Be³⁺ beside a point charge of −3 at a separation of 1: finding a lower bound with a short, complete proof

An electron moves around two fixed point charges on the z axis: A, of charge 4, at z = −0.5, and B, of charge −3, at z = 0.5. Its distances are a from A and b from B. E is the ground-state energy. In atomic units, without the constant Coulomb energy between A and B,
  H = −∇²/2 + V, with V = 3/b − 4/a.
A large variational calculation gives a computed E, which guides the searches but is not used in the proofs. The task is to prove a lower bound without a basis set, and to find an upper bound.

The configurations are |a − b| ≤ 1 ≤ a + b. Let c = (a² + b² − 1)/(2ab), the cosine of the angle between the directions to A and B. The lowest state is unique and has no nodes, so it is a function of a and b. With Δ = ∇²,
  |∇a|² = 1, |∇b|² = 1, ∇a·∇b = c, Δa = 2/a, Δb = 2/b.

The local energy of φ = exp(−S) is
  W = Hφ/φ = V + ΔS/2 − |∇S|²/2.
For any state ψ of this form, integration by parts gives ⟨ψ|H − W|ψ⟩ = ∫|∇ψ − ψ∇φ/φ|²/2 ≥ 0, so E ≥ inf W (Barta's inequality). Here S must be finite inside the region. It may have cusps, but no kink across a surface, which would add a delta function to W. To be checked by hand, the proof must be short, so allow at most 30 terms in the numerator of W minus a constant, as one fraction in a and b. Limits are for ε → 0⁺. Proved bounds are rounded outwards, the window comes from the printed bounds, and its percentage is rounded up.

A beam search adds simple terms to S one at a time, within that limit, with constants sized from the variational calculation. At each step it keeps up to three forms of S, judged by their gap to the computed E and the length of the numerator, and in all it tries about 110. The steps below retrace the start of the winning form, and show in hindsight that all but the last fall short of the final bound. Each new term is compared with others that are picked afterwards, from those that do clearly worse, or from the best few of those that are too long for the search.

Start with S = αa + βb, for which
  W = (α − 4)/a + (β + 3)/b − α²/2 − β²/2 − αβc.
A search over simple configurations finds a few that bound inf W from above.
  At a = 1/ε + 1, b = 1/ε (far away, on the axis, on the side of B), W tends to W₁ = −α²/2 − αβ − β²/2.
  At a = 0.1, b = 0.9 (between A and B, on the side of A), W is W₂ = −α²/2 + αβ − β²/2 + 10α + 10β/9 − 110/3.
So inf W ≤ 2W₁/3 + W₂/3 = −α²/2 − αβ/3 − β²/2 + 10α/3 + 10β/27 − 110/9 = −515/81 − (3α + β − 10)²/18 − (6β + 5)²/81. Whatever the coefficients, that is at most −6.3.

Some candidates for a term γf, with all the coefficients optimized (computed):
  f | terms in the numerator | best γ | inf W
  ln(1 + a + b) | 10 | 0.64 | −5.26
  ab/(a + b) | 20 | 1.6 | −6.24
  b/(1 + a) | 21 | 0.26 | −6.42
  ab/(1 + ab) | 32 | 0.64 | −5.81
  ab | 12 | no gain (meaning under about 1% of what is left to gain)
  (a − b)² | 15 | 0.094 | −6.47
Another candidate within the limit, a/(1 + b), does better at this step. But the winning form has f = ln(1 + a + b), for which Δf = 1/(ab), so that S = αa + βb + γ ln(1 + a + b).
The winning form has one more term, ln(2 − a + b), which raises inf W to about −5.096 (computed). But no short proof is found beyond this step, so stop here.
This step's optimum has α ≈ 3.72, β ≈ −0.477 and γ ≈ 0.642. To leave room to round the coefficients, aim for E ≥ −5.28.

Round the coefficients to fractions one at a time, optimizing the rest again. Repeat with larger denominators, and keep the shortest proof found. With S = 93a/25 − 12b/25 + 16 ln(1 + a + b)/25,
  ∂S/∂a = 93/25 + 16/(25(1 + a + b)) = (109 + 93a + 93b)/(25(1 + a + b))
  ∂S/∂b = 16/(25(1 + a + b)) − 12/25 = −4(−1 + 3a + 3b)/(25(1 + a + b))
  ΔS = 2(8 − 12a + 93b)/(25ab)
Multiply W + 5.28 by D = 1250ab(1 + a + b)², which is positive, one part at a time:
  D(V + 5.28) = 3750a − 5000b + 7500a² + 4100ab − 10000b² + 3750a³ + 15700a²b + 6950ab² − 5000b³ + 6600a³b + 13200a²b² + 6600ab³
  DΔS/2 = 400 + 200a + 5450b − 800a² + 8900ab + 9700b² − 600a³ + 3450a²b + 8700ab² + 4650b³
  D|∇S|²/2 = ab(109 + 93a + 93b)² − 4(109 + 93a + 93b)(−1 + 3a + 3b)(−1 + a² + b²) + 16ab(−1 + 3a + 3b)²
    = −436 + 936a + 936b + 1552a² + 14129ab + 1552b² − 936a³ + 19242a²b + 19242ab² − 936b³ − 1116a⁴ + 6561a³b + 15354a²b² + 6561ab³ − 1116b⁴
  N = D(W + 5.28) = 836 + 3014a − 486b + 5148a² − 1129ab − 1852b² + 4086a³ − 92a²b − 3592ab² + 586b³ + 1116a⁴ + 39a³b − 2154a²b² + 39ab³ + 1116b⁴
Put a = v + w and b = 1 − v + w, with 0 ≤ v ≤ 1 and w ≥ 0. Then
  N = 200 − 3700v + 364w + 17700v² − 7400vw + 1308w² + 35400v²w − 3700vw² + 1300w³ + 17700v²w² + 156w⁴
Rounding each coefficient down gives N ≥ 4Q, where
  Q = 50 − 925v + 91w + 4425v² − 1850vw + 325w² + 8850v²w − 925vw² + 325w³ + 4425v²w² + 39w⁴
    = (1 − 10v)²(82 + 175w)/2 + 35(1 + 8w²)(1 − 6v)²/4 + 10(1 − v)(5w − v)² + 1/4 + 7w/2 + 5w² + 10v³ + 165vw² + 325w³ + 1905v²w² + 39w⁴
In the final forms, every term is a product of squares and of factors that are nonnegative in the allowed ranges, so W ≥ −5.28 everywhere, and E ≥ −5.28.

For an upper bound, try ψ = P exp(−S), with S = α(a + b) and P a polynomial. With the parameters optimized (computed), a constant polynomial gives −0.433. Add up to three more terms, one at a time, for as long as each closes at least 5% of the gap to the computed E and leaves the working short.
For the first of them, 13 candidates are tried. The best, and a few of those that do clearly worse, would give:
  b²: −4.076
  (a − b)²: −0.434
  b⁴: −4.903
  a⁴: −0.437
  b³: −4.680
Keep b⁴.
The other 12 are tried for the next term, and are listed in the same way:
  a: −4.952
  (a − b)³: −4.934
  b³: −4.904
  a³: −4.927
  a⁴: −4.922
Keep a.
The other 11 are tried for the next term, and are listed in the same way:
  a²: −4.969
  b³: −4.975
  a³: −4.963
Keep b³.

Take S = 7(a + b)/2 and P = 1 + 6b⁴ − a − 2b³. By the variational principle E ≤ ⟨WP² + |∇P|²/2⟩/⟨P²⟩, where ⟨X⟩ is the mean of X with weight exp(−2S). Here
  W = V + ΔS/2 − |∇S|²/2 = −1/(2a) + 13/(2b) − 49(1 + c)/4
  P² = 1 − 2a + a² − 4b³ + 4ab³ + 12b⁴ − 12ab⁴ + 4b⁶ − 24b⁷ + 36b⁸
  |∇P|²/2 = 1/2 + 6b²c + 18b⁴ − 24b³c − 144b⁵ + 288b⁶
Put a = 0.5(λ + μ) and b = 0.5(λ − μ). The volume element is proportional to λ² − μ², with μ from −1 to 1 and λ from 1 to ∞. Every integrand is then a polynomial times exp(−kλ), and the integrals Aₙ of λⁿ exp(−kλ) obey Aₙ = A₀ + nAₙ₋₁/k.
With the exact means, ⟨P²⟩ ≈ 6.4798 and ⟨WP² + |∇P|²/2⟩ ≈ −32.215, which proves E ≤ −4.971.

Together, −5.28 ≤ E ≤ −4.971, a window of 0.309. The continuum starts at 0, so the state is bound, and the window is at most 6.3% of its binding energy.